Closing an energy window from both sides: 8 electrons in 8 orbitals of the molecule NC=C=NF

The molecule C₂H₃FN₂ (SMILES NC=C=NF, with its heavy atoms numbered from the left). Bond lengths in Å: C2–C3 1.32; C3–N4 1.21. We keep 8 electrons in 8 localized RHF/6-31G orbitals, and freeze the other 30. Filled in the mean field: 1 = p(F), 2 = π(C3–N4), 3 = sp(N1), 4 = π(C2–C3). Empty: 5 = π*(C2–C3), 6 = π*(C3–N4), 7 = outer sp(N1), 8 = outer π(N4–F). Outer orbitals lie beyond the valence shells.

H = Σ h_pq E_pq + ½ Σ (pq|rs)(E_pq E_rs − δ_qr E_ps), where E_pq = a_p†a_q + b_p†b_q, and a and b annihilate up and down electrons. Our bounds are for this finite model, defined by these rounded integrals, with h_pq = h_qp, (pq|rs) = (qp|rs) = (rs|pq) and all others zero. Repulsion integrals under 8 were replaced by their mean field. All energies are in millihartree.
h11 = −2730, h22 = −2659, h33 = −2244, h44 = −2550, h55 = −2166, h66 = −2337, h77 = −1098, h88 = −1108, h12 = −48, h13 = 1, h16 = −6, h18 = 226, h23 = −4, h24 = 2, h26 = −46, h28 = 69, h34 = 28, h35 = 71, h36 = 8, h37 = 212, h45 = 167, h56 = 3, h57 = −20, h67 = −5, h68 = 42, h78 = −1
(11|11) = 899, (11|22) = 283, (11|33) = 126, (11|44) = 202, (11|55) = 194, (11|66) = 274, (11|77) = 120, (11|88) = 677, (22|22) = 524, (22|33) = 178, (22|44) = 357, (22|55) = 325, (22|66) = 518, (22|77) = 167, (22|88) = 309, (33|33) = 642, (33|44) = 255, (33|55) = 319, (33|66) = 196, (33|77) = 561, (33|88) = 130, (44|44) = 463, (44|55) = 450, (44|66) = 402, (44|77) = 237, (44|88) = 216, (55|55) = 479, (55|66) = 371, (55|77) = 291, (55|88) = 203, (66|66) = 551, (66|77) = 183, (66|88) = 298, (77|77) = 526, (77|88) = 124, (88|88) = 565
(16|16) = 9, (18|18) = 154, (24|24) = 10, (26|26) = 158, (28|28) = 18, (34|34) = 9, (35|35) = 44, (37|37) = 123, (45|45) = 125, (46|46) = 12, (56|56) = 10, (57|57) = 24, (68|68) = 18
(11|16) = 66, (11|18) = −226, (11|26) = −52, (11|28) = 14, (11|34) = 12, (11|35) = −19, (11|45) = −38, (11|68) = −33, (22|16) = −19, (22|26) = −55, (22|28) = −50, (22|34) = 22, (22|35) = −35, (22|37) = −10, (22|45) = −85, (22|57) = 17, (22|68) = 25, (33|26) = 32, (33|34) = −14, (33|35) = 102, (33|36) = −8, (33|37) = −150, (33|45) = 53, (33|57) = −67, (44|12) = −9, (44|16) = −18, (44|26) = 75, (44|28) = −24, (44|35) = −48, (44|37) = −20, (44|45) = −27, (44|57) = 27, (44|68) = −9, (55|12) = −8, (55|16) = −15, (55|26) = 70, (55|28) = −22, (55|34) = −9, (55|35) = −37, (55|37) = −43, (55|45) = 23, (55|47) = 8, (55|57) = 21, (55|68) = −9, (66|16) = −23, (66|28) = −54, (66|34) = 23, (66|35) = −41, (66|37) = −14, (66|45) = −92, (66|57) = 22, (66|68) = 13, (77|26) = 29, (77|34) = −11, (77|35) = 86, (77|37) = −119, (77|45) = 47, (77|57) = −58, (88|16) = 40, (88|18) = −139, (88|26) = −55, (88|34) = 12, (88|35) = −19, (88|45) = −41, (88|57) = 8, (88|68) = −16
(12|26) = −13, (16|18) = −27, (18|68) = 18, (24|46) = 8, (24|56) = −8, (26|28) = 16, (26|35) = −9, (26|45) = −21, (26|68) = −39, (28|45) = 11, (28|68) = −10, (34|45) = −31, (35|37) = −43, (35|57) = −28, (37|45) = −9, (37|57) = 41, (45|47) = 15, (46|56) = −9

We want a narrow window on the energy E of the lowest singlet. Is the lower bound or the trial state more at fault? The variational 2-RDM (two-electron reduced density matrix) lower bound, or bootstrap, is a semidefinite program. Its unknowns are the one- and two-body moments (expectation values), and it minimizes ⟨H⟩ under conditions that the true state meets. The moments that it finds, the minimizer, need not be those of any state. They can be taken real, and averaged over spin rotations. We start with the sum rules ⟨N⟩ = 8, ⟨E_pq N⟩ = 8⟨E_pq⟩ and ⟨S²⟩ = 0, and with ⟨O†O⟩ ≥ 0 for every O that removes two electrons (the P condition), adds two (Q) or moves one (G). At each step we try further conditions, going on to larger ones, up to a limit, if none gains much. We shortlist them by their results, and from that list keep the cheapest that gains at least nine tenths as much as the best. We then try some larger trial states, and take the smallest that would gain more than that condition did. As if full CI were out of reach, we allow at most 1499 coefficients.

For orbital 1, say, α1 = a1†a1, β1 = b1†b1, α1′ = 1 − α1, n1 = E11, m1 = 2 − n1, S1 is its spin, and s1 and d1 project on single and double occupation. A configuration lists the number of electrons in each orbital. The upper bound comes from a cheap configuration-interaction (CI) trial state, here CI in the configurations 22220000, 20220200, 22202000, 02220002, 22020020, 22021010, 21211100, 22022000, 02220101 and 21121100, at −12336.583. Its main configurations, with their weights rounded down, are 22220000 94.5%, 20220200 2.6%, 22202000 1.8%, 22020020 0.31%, 02220002 0.23%, 22021010 0.14%. We start from the minimizer's likeliest configuration, and add others, now and later, in order of their gains in perturbation theory. Numbers are computed in floating point unless they are called proved. Proved bounds are rounded outwards. Unproved energies and gains can be off by 1 in their last digit, as we round them so that they add up. Working uses the printed numbers, an expectation value given without working uses the unrounded moments, and a 0 may be a small number rounded.

Step 1. P, Q and G give −12344.911, which leaves a gap of 8.328. We show a few of the moments, rounded, in units of 10⁻⁵. We mostly pick ones that differ a lot from the trial state's, or that a test below depends on.
moment | meaning | trial state | minimizer
d8 | outer π(N4–F) doubly occupied | 234 | 311
m3n5 | holes in sp(N1) times electrons in π*(C2–C3) | 678 | 2009
m3n7 | holes in sp(N1) times electrons in outer sp(N1) | 1552 | 1979
m4n6 | holes in π(C2–C3) times electrons in π*(C3–N4) | 80 | 3140
n5n6 | electrons in π*(C2–C3) times electrons in π*(C3–N4) | 99 | 2474
S6·S8 | spin correlation of π*(C3–N4) and outer π(N4–F) | −21 | −32
E62² | a pair from π(C3–N4) to π*(C3–N4) | −31922 | −34822
Against the trial state, the minimizer changes the terms of H that move no electrons by +16.08. Among the others, it saves most on moving a pair from π(C3–N4) to π*(C3–N4) (−4.58), then a pair from π(C2–C3) to π*(C2–C3) (−4.55), then a pair from p(F) to outer π(N4–F) (−2.21).
With K = n5 + n6 + n7 + n8 electrons excited, ⟨K(K − 1)⟩/⟨K⟩ would be 1 for double excitations alone. It is 1.00 in the trial state and 1.86 in the minimizer, whose excitations come in larger bunches.

Erdahl's T1 condition is ⟨O†O + OO†⟩ ≥ 0 for any sum O of products of three annihilators. The three-body terms cancel. T2 is like T1, but for products of a creator followed by two annihilators. The negative eigenvalues of the whole T1 matrix, over spin orbitals, add up to −21211 in those units, with most weight on products of the orbitals 246 (12%), 456 (12%), 357 (7%) and 237 (7%). Those of T2 add up to −90852, led by 2†45 (4%), 5†26 (4%), 6†26 (2%) and 4†37 (2%).

To find the numbered tests, we scan thousands of simple inequalities at the minimizer, and pick a few that it breaks, favouring short ones with a large estimated gain.

(1) The spin of π*(C3–N4) can couple to outer π(N4–F) only while that holds one electron, and S6·S8 is −¾ in a singlet and ¼ in a triplet. So S6·S8 ≥ −¾ s8.
⟨¾ s8 + S6·S8⟩ = ¾(22) + (−32) = −15.5, which is impossible. The trial state gives 0.

(2) X = α5 + α7 − α3′ takes integer values, so X(X − 1) ≥ 0.
⟨½X(X − 1)⟩ = ⟨α3′ − α3′α5 − α3′α7 + α5α7⟩ = 726 − 503 − 496 + 79 = −194, which is impossible. The trial state gives 0.

Braces limit O to some orbitals. Three sets in braces give the orbitals for each of O's three factors. Doublet or quartet limits O to that spin. We can ask that a few orbitals have a positive reduced density matrix, with only the electron numbers and spins that the other orbitals can complete. Its higher moments are new unknowns, shared with any other condition on those orbitals.
A condition's cost is its number of Lagrange multipliers: one for an equation or inequality, and r(r + 1)/2 for each spin block with r rows, which makes 6304 for P, Q and G. Its least eigenvalue is that of its matrix at the current minimizer, in the moments' units, with a row for each distinct product of operators. Its gain is the rise in the bound when we add it and solve again. A density matrix has a row for each allowed state. Higher moments are chosen to make the least eigenvalue as large as possible, even where kept conditions share them.
To search for good orbitals for a type of condition, we estimate the gains of many choices, solve with up to three of the most promising, and list the best. Other candidates may just take the orbitals of a numbered test. In all we solve with 11 conditions, and list 8.
condition | cost | least eigenvalue | gain
(1) alone | 1 | – | 0.016
(2) alone | 1 | – | 0.243
density matrix of {6,8} | 15 | −8.4 | 0.037
density matrix of {3,5,7} | 105 | −13 | 0.502
density matrices of {1,6,8}, {2,5,6}, {2,6,8} and {3,4,7} | 420 | −27 | 1.223
T1 on {3,4,5,6,7} | 875 | −312 | 0.966
T1 on {5,6}{2,3,4,5}{2,5,6,7} | 885 | −499 | 0.692
quartet T2 on {2,4,5}†{2,4,5,6,7}{3,4,5,6,7} | 1035 | −410 | 0.703
We keep the density matrices of {1,6,8}, {2,5,6}, {2,6,8} and {3,4,7}, and the gap falls to 7.105.

We can also lower the upper bound. The trial state has 12 coefficients, one for each spin-adapted configuration, and we try some with more.
trial state | coefficients | fall in energy
the same CI with 20202200 and 22201010 added | 14 | 1.668
the same CI with 20202200, 22201010, 20020220, 00220202, 20220101, 22112000, 21220100 and 11220200 added | 20 | 3.206
CI with no singly occupied orbital (DOCI) | 70 | −1.769
multireference CISD (up to two electrons moved from 22220000, 20220200 or 22202000) | 366 | 4.960
We move to the same CI with 20202200 and 22201010 added, at −12338.251, and the gap falls to 5.437.

Step 2. The unit is now 10⁻⁴.
moment | meaning | trial state | minimizer
m3n5 | holes in sp(N1) times electrons in π*(C2–C3) | 67 | 163
m3n7 | holes in sp(N1) times electrons in outer sp(N1) | 154 | 190
m4n6 | holes in π(C2–C3) times electrons in π*(C3–N4) | 34 | 225
n6n7 | electrons in π*(C3–N4) times electrons in outer sp(N1) | 0 | 176
E62² | a pair from π(C3–N4) to π*(C3–N4) | −3311 | −3507
⟨K(K − 1)⟩/⟨K⟩ is 1.64, against 1.04 in the trial state.

The negative eigenvalues of T1 add up to −1502, led by 456 (17%), 237 (13%), 246 (6%) and 357 (5%). Those of T2 add up to −6350, led by 2†45 (4%), 6†27 (4%), 6†37 (3%) and 6†26 (2%).

(3) This tests a diagonal element of T2 on sp(N1), π*(C3–N4) and outer sp(N1), with u = b6†a3a7, writing (u,v) for ⟨u†v + vu†⟩.
(u,u) = ⟨α3β6′α7 + α3′β6α7′⟩ = ⟨α7 + α3′β6 − α3′α7 − β6α7⟩ = 49 + 23 − 48 − 46 = −22, which is impossible. The trial state gives 2.2.

(4) X = β5 + β7 − α3′ takes integer values, so X(X − 1) ≥ 0.
⟨½X(X − 1)⟩ = ⟨α3′ − α3′β5 − α3′β7 + β5β7⟩ = 73 − 41 − 47 + 6 = −9, which is impossible. The trial state gives 0.9.

T2′ extends T2 by letting each of its two squares add its own single annihilators, on any of the same orbitals, to O.
We solve with 17 conditions, and list 9. From a long list like this one we also drop some at random, but never the best of all.
condition | cost | least eigenvalue | gain
(4) alone | 1 | – | 0.091
T2 on {6}†{3}{7} | 4 | −21 | 0.043
density matrix of {3,6,7} | 105 | −1.6 | 0.115
(4) for every choice of orbitals | 168 | – | 0.145
T1 on {3,5}{4,5}{2,5,6,7} | 380 | −44 | 0.396
T1 on {3,4,5,6,7} | 875 | −32 | 0.581
density matrices of {2,4,5,6} and {3,4,5,7} | 1890 | −0.88 | 0.921
T1 on {3,4,5,6,7,8} | 2695 | −38 | 0.649
T2′ on {2,4,6}†{4,5,7}{3,4,5,6} | 3006 | −41 | 0.399
We keep the density matrices of {2,4,5,6} and {3,4,5,7}, and the gap falls to 4.516.

trial state | coefficients | fall in energy
the same CI with 20020220, 00220202, 22112000, 20220101, 22002020, 21220100, 11220200 and 02202002 added | 22 | 1.980
multireference CISD (up to two electrons moved from 22220000 or 20220200) | 261 | 2.696
multireference CISD (up to two electrons moved from 22220000, 20220200 or 22202000) | 366 | 3.292
CISDTQ (up to four electrons moved from 22220000) | 1195 | 3.459
We move to the same CI with 20020220, 00220202, 22112000, 20220101, 22002020, 21220100, 11220200 and 02202002 added, at −12340.231, and the gap falls to 2.536.

Step 3.
moment | meaning | trial state | minimizer
m2m3 | holes in π(C3–N4) times holes in sp(N1) | 6 | 180
m3n6 | holes in sp(N1) times electrons in π*(C3–N4) | 6 | 178
n6n7 | electrons in π*(C3–N4) times electrons in outer sp(N1) | 4 | 178
E54² | a pair from π(C2–C3) to π*(C2–C3) | −2896 | −2962
E62² | a pair from π(C3–N4) to π*(C3–N4) | −3428 | −3492
Against the trial state, the minimizer changes the terms of H that move no electrons by +5.63. Among the others, it saves most on moving a pair from π(C3–N4) to π*(C3–N4) (−1.00), then a pair from π(C2–C3) to π*(C2–C3) (−0.83), then a pair from p(F) to outer π(N4–F) (−0.74).
⟨K(K − 1)⟩/⟨K⟩ is 1.53, against 1.06 in the trial state.

The negative eigenvalues of T1 add up to −959, led by 456 (10%), 227 (8%), 127 (7%) and 237 (7%). Those of T2 add up to −4394, led by 6†27 (7%), 2†36 (4%), 6†37 (2%) and 5†48 (2%).

(5) This tests the amplitude for moving a pair from π(C3–N4) to π*(C3–N4) with the T2 operators u = b7†a6b6 and v = b7†a2b2.
(u,u) = ⟨α6β6β7′ + α6′β6′β7⟩ = ⟨β7 + α6β6 − α6β7 − β6β7⟩ = 48 + 320 − 45 − 44 = 279
(v,v) = ⟨α2β2β7′ + α2′β2′β7⟩ = ⟨1 − α2′ − β2′ − β7 + α2′β2′ + α2′β7 + β2′β7⟩ = 10000 − 329 − 329 − 48 + 318 + 42 + 43 = 9697
(u,v) = ⟨a6†b6†b2a2⟩ = −1746
For O = 6u + v, (O,O) = 36(279) + 9697 + 12(−1746) = −1211, which is impossible. The trial state gives 1599.

We solve with 18 conditions, and list 9.
condition | cost | least eigenvalue | gain
(5) for every choice of orbitals | 336 | – | 0.016
density matrices of {1,2,6}, {1,2,8}, {2,3,6} and {2,6,7} | 420 | −3.8 | 0.118
T2 on {2,6,7} | 423 | −42 | 0.028
quartet T2 on {2,6,8}†{2,3,6,8}{1,3,4,5,6,7,8} | 2211 | −40 | 0.214
T1 on {1,2,4}{5,6,8}{1,2,5,6,7} | 2589 | −12 | 0.197
T1 on {3,4,5,6,7,8} | 2695 | −19 | 0.119
T1 on {1,2,4,5,6,7,8} | 6958 | −45 | 0.286
all of T1 | 15792 | −46 | 0.444
quartet T2 | 25200 | −44 | 0.535
We keep quartet T2, and the gap falls to 2.001.

trial state | coefficients | fall in energy
the same CI with 22211000, 21211001, 22111010 and 20021210 added | 28 | 0.648
the same CI with 22211000, 21211001, 22111010, 20021210, 22200200, 20022200, 20220002 and 02220200 added | 32 | 0.900
CISD (up to two electrons moved from 22220000) | 153 | −1.346
CISDTQ (up to four electrons moved from 22220000) | 1195 | 1.479
We move to the same CI with 22211000, 21211001, 22111010 and 20021210 added, at −12340.879, and the gap falls to 1.353.

Step 4.
moment | meaning | trial state | minimizer
m1n5 | holes in p(F) times electrons in π*(C2–C3) | 2 | 58
m3n6 | holes in sp(N1) times electrons in π*(C3–N4) | 8 | 55
n5n8 | electrons in π*(C2–C3) times electrons in outer π(N4–F) | 3 | 55
E54² | a pair from π(C2–C3) to π*(C2–C3) | −2917 | −2954
E62² | a pair from π(C3–N4) to π*(C3–N4) | −3439 | −3475
⟨K(K − 1)⟩/⟨K⟩ is 1.25, against 1.06 in the trial state.

The negative eigenvalues of T1 add up to −23, led by 155 (27%), 157 (23%), 237 (7%) and 137 (6%). Those of T2 add up to −236, led by 5†37 (6%), 8†18 (5%), 5†45 (5%) and 4†45 (5%).

condition | cost | least eigenvalue | gain
density matrices of {1,2,3}, {1,2,4}, {1,2,5} and {1,2,6} | 420 | 0 | 0.001
quartet T1 | 1596 | −0.56 | 0.009
all of T1 | 15792 | −6.8 | 0.032
The last addition has cut the gain of all of T1 from 0.444 to 0.032. We keep all of T1, and the gap falls to 1.321.

trial state | coefficients | fall in energy
the same CI with 20022200 and 22200200 added | 30 | 0.141
the same CI with 20022200, 22200200, 20220002 and 02220200 added | 32 | 0.252
multireference CISD (up to two electrons moved from 22220000 or 20220200) | 261 | 0.068
CI with at most two singly occupied orbitals | 630 | −0.627
We move to the same CI with 20022200 and 22200200 added, at −12341.020, and the gap falls to 1.180.

We stop here, as the conditions' gains have become small next to their total so far.

These four additions cost 43302. Leaving out each addition in turn would lose 0.143, 0.036, 0.123 and 0.032. For comparison, with the last trial state, P, Q and G would leave 1.630 with all of T1 at a cost of 15792, or 0.753 with all of T2′ at a cost of 164856.

For the conditions that we kept, the Lagrange multipliers write H as a constant plus terms with nonnegative expectation values (a sum-of-squares certificate, too long to print). Rounding them and the trial state, checking in exact arithmetic and rounding the result outwards proves −12342.201 ≤ E ≤ −12341.019.
Evaluating the certificate in the trial state shows where the remaining gap is, rounded so as to add up: 0.110 in P, 0.073 in Q, 0.289 in G, 0.151 in the density matrices of {1,6,8}, {2,5,6}, {2,6,8} and {3,4,7}, 0.148 in the density matrices of {2,4,5,6} and {3,4,5,7}, 0.263 in quartet T2 and 0.146 in all of T1. Full CI, which is affordable here, gives −12341.743, so 0.723 of the gap is the trial state's own error.